Exactly solvable pieces for the SU(3) Heisenberg model on a modulated simple cubic lattice, J = (1/2, 1, 1, 1/3)

SU(3) spins, each with three colours, sit on an infinite simple cubic lattice with a periodic pattern of couplings. Its 3D cell has four sites (A1, A2, B1, B2), and B1(0,−1,0) is B1 shifted by (0,−1,0) cells. Each cell's twelve bonds form four symmetry classes:
class 1, J₁ = 1/2: A1–B1(0,−1,0), A1–B1(1,−1,0), A2–B2, A2–B2(1,0,0) (making chains)
class 2, J₂ = 1: B1–B2, B1–B2(0,0,−1) (making chains)
class 3, J₃ = 1: A1–B1, A1–B1(1,0,0), A2–B2(0,−1,0), A2–B2(1,−1,0) (making chains)
class 4, J₄ = 1/3: A1–A2, A1–A2(0,0,−1) (making chains)
H = Σ J Pᵢⱼ counts each bond once, and Pᵢⱼ swaps two sites' colours. Bound the ground-state energy per site, e.

Decimal bounds are rounded outwards (lower ones down, upper ones up). Gaps and percentages come from the printed numbers.

Let pₖ be the mean of ⟨P⟩ over class k. The classes have 1, 1/2, 1 and 1/2 bonds per site, so e = (1/2)p₁ + (1/2)p₂ + p₃ + (1/6)p₄. An operator inequality on a small piece, averaged over its symmetry copies, constrains p₁, p₂, p₃ and p₄ in any state. Minimizing e under such constraints gives a lower bound. A piece's sites are numbered as listed. The sum C of all swaps within a set equals Σ (column − row) over the boxes of its Young diagram, which has at most three rows, and subsets' diagrams combine by the Littlewood–Richardson rule. Diagrams are given by row lengths, in the order of the C terms.

Single bonds allow −1 ≤ p₁, p₂, p₃, p₄ ≤ 1, so e ≥ −13/6, with the optimum p = (−1, −1, −1, −1).

Stars.
(a) On the four-arm star {A1, B1, B1(1,0,0), B1(0,−1,0), B1(1,−1,0)}, P₁₂+P₁₃+P₁₄+P₁₅ = C(1…5) − C(2…5) has minimum −2, at [2,2,1] [2,2] (C = −2, 0) and [3,1,1] [3,1] (C = 0, 2), and next −1, at [4,1] [4] (C = 5, 6). Its bonds 1–4, 1–5 (class 1) and 1–2, 1–3 (class 3) give 2p₁ + 2p₃ ≥ −2, which the last optimum's −4 violates.
(b) The four-arm star {B1, A1, B2, A1(−1,0,0), B2(0,0,−1)} has the levels of (a). Its bonds 1–3, 1–5 (class 2) and 1–2, 1–4 (class 3) give 2p₂ + 2p₃ ≥ −2, which the last optimum's −4 violates.
(c) On the six-arm star {A1, A2, B1, A2(0,0,−1), B1(1,0,0), B1(0,−1,0), B1(1,−1,0)}, P₁₂+P₁₃+P₁₄+P₁₅+P₁₆+P₁₇ = C(1…7) − C(2…7) has minimum −2, at [3,3,1] [3,3] (C = 1, 3), [4,2,1] [4,2] (C = 3, 5) and [5,1,1] [5,1] (C = 7, 9), and next −1. Its bonds 1–6, 1–7 (class 1), 1–3, 1–5 (class 3) and 1–2, 1–4 (class 4) give 2p₁ + 2p₃ + 2p₄ ≥ −2, which the last optimum's −6 violates.
By (a), (b) and (c), e = (1/6)(2p₁ + 2p₃) + (1/4)(2p₂ + 2p₃) + (1/12)(2p₁ + 2p₃ + 2p₄) ≥ −1/3 − 1/2 − 1/6 = −1, now at p = (0, 0, −1, 0).

Complete multipartite pieces.
(d) On the square {A1, B2, A2, B1} (opposite corners first), P₁₃+P₁₄+P₂₃+P₂₄ = C(1…4) − C(3,4) − C(1,2) has minimum −2, at [2,1,1] [2] [1,1] (C = −2, 1, −1) and [2,2] [2] [2] (C = 0, 1, 1), up to swapping like groups of sites, and next 0, for example at [2,1,1] [1,1] [1,1] (C = −2, −1, −1). Its bonds 2–3 (class 1), 2–4 (class 2), 1–4 (class 3) and 1–3 (class 4) give p₁ + p₂ + p₃ + p₄ ≥ −2, which the last optimum's −1 satisfies.
They gain nothing, as p = (0, 0, −1, 0) still satisfies both inequalities kept for these pieces. The other is 2p₁ + 2p₃ ≥ −2, from equal weights on the square {A1, A1(1,0,0), B1(1,0,0), B1(1,−1,0)} (opposite corners first).

Trial states give upper bounds.
A group of n sites, antisymmetrized in n colours, has P = −1 inside. Between groups of n and m sites with s colours in common, ⟨P⟩ = s/(nm).
Colour {A1, B1} with 1,2, {A2, B2(0,−1,0)} with 1,3, {B2, A2(0,1,0)} with 2,3, {A1(0,1,0), B1(0,1,0)} with 1,3, {B2(0,1,0), A2(0,2,0)} with 1,2 and {A1(0,2,0), B1(0,2,0)} with 2,3, and repeat by (2,−1,0), (1,1,0) and (0,0,1). Then p₁ = (9 × 1/4 + 3 × 1/2)/12 = 5/16, p₂ = 1/4, p₃ = (6 × (−1) + 6 × 1/4)/12 = −3/8 and p₄ = 1/4, so e ≤ −5/96 < −0.0520.
Colour {A1, B1(1,0,0), B2(1,0,0)} with 1,2,3, {A2, A2(1,0,0), B2(1,−1,0)} with 1,2,3, {B1, B2(0,0,−1), A2(0,1,−1)} with 1,2,3 and {A1(0,1,0), B1(0,1,0), A1(−1,1,0)} with 1,2,3, and repeat by (2,−1,0), (1,1,0) and (0,0,1). Then p₁ = 1/3, p₂ = (2 × (−1) + 4 × 1/3)/6 = −1/9, p₃ = (6 × (−1) + 6 × 1/3)/12 = −1/3 and p₄ = 1/3, so e ≤ −1/6 < −0.1666.
Random colours have e = 13/18, and the second state gains 8/9 on that.

Each row keeps the pieces above it, except in the last column. Gaps run from the exact fractions above to the −1/6 of the second state, relative to that gain.
pieces added | inequalities kept for these pieces (the strongest for each left side) | e ≥ | gap | e ≥ from these and single bonds
single bonds | 8 | −2.1667 | 225% | −2.1667
stars | 27 | −1.0000 | 94% | −1.0000
complete multipartite pieces | 2 | −1.0000 | 94% | −1.5000
The last column also rests on:
  for complete multipartite pieces, e = (1/3)p₂ + (1/2)p₃ + (1/6)(p₁ + p₂ + p₃ + p₄) + (1/6)(2p₁ + 2p₃) ≥ −1/3 − 1/2 − 1/3 − 1/3 = −3/2
Of the inequalities kept in all rows together, 24 aren't printed above, as no bound in the table needs them.

So −1.0000 ≤ e ≤ −0.1666. The second state leaves slack 2 in (a), 10/9 in (b) and 8/3 in (c). Multiplied by 1/6, 1/4 and 1/12, that is 40%, 33% and 27% of the gap of 5/6.

With unweighted pieces alone, the bound depends on the number of colours as follows:
colours | inequalities that decide | e ≥
2 | 2p₁ + 2p₃ ≥ −1 (four-arm star); 2p₂ + 2p₃ ≥ −1 (four-arm star); 2p₁ + 2p₃ + 2p₄ ≥ −1 (six-arm star) | −1/2
3 | 2p₁ + 2p₃ ≥ −2 (four-arm star); 2p₂ + 2p₃ ≥ −2 (four-arm star); 2p₁ + 2p₃ + 2p₄ ≥ −2 (six-arm star) | −1
4 | p₃ ≥ −1 (bond); 2p₂ + 2p₃ ≥ −3 (four-arm star); 2p₁ + 2p₃ + 2p₄ ≥ −3 (six-arm star); 2p₁ + 2p₂ + 2p₃ ≥ −3 (six-arm star) | −4/3
5 | p₂ ≥ −1 (bond); p₃ ≥ −1 (bond); 2p₁ + 2p₃ + 2p₄ ≥ −4 (six-arm star); 2p₁ + 2p₂ + 2p₃ ≥ −4 (six-arm star) | −5/3
6 | p₂ ≥ −1 (bond); p₃ ≥ −1 (bond); 2p₁ + 2p₃ + 2p₄ ≥ −5 (six-arm star); 2p₁ + 2p₂ + 2p₃ ≥ −5 (six-arm star) | −23/12
8 | p₁ ≥ −1 (bond); p₂ ≥ −1 (bond); p₃ ≥ −1 (bond); p₄ ≥ −1 (bond) | −13/6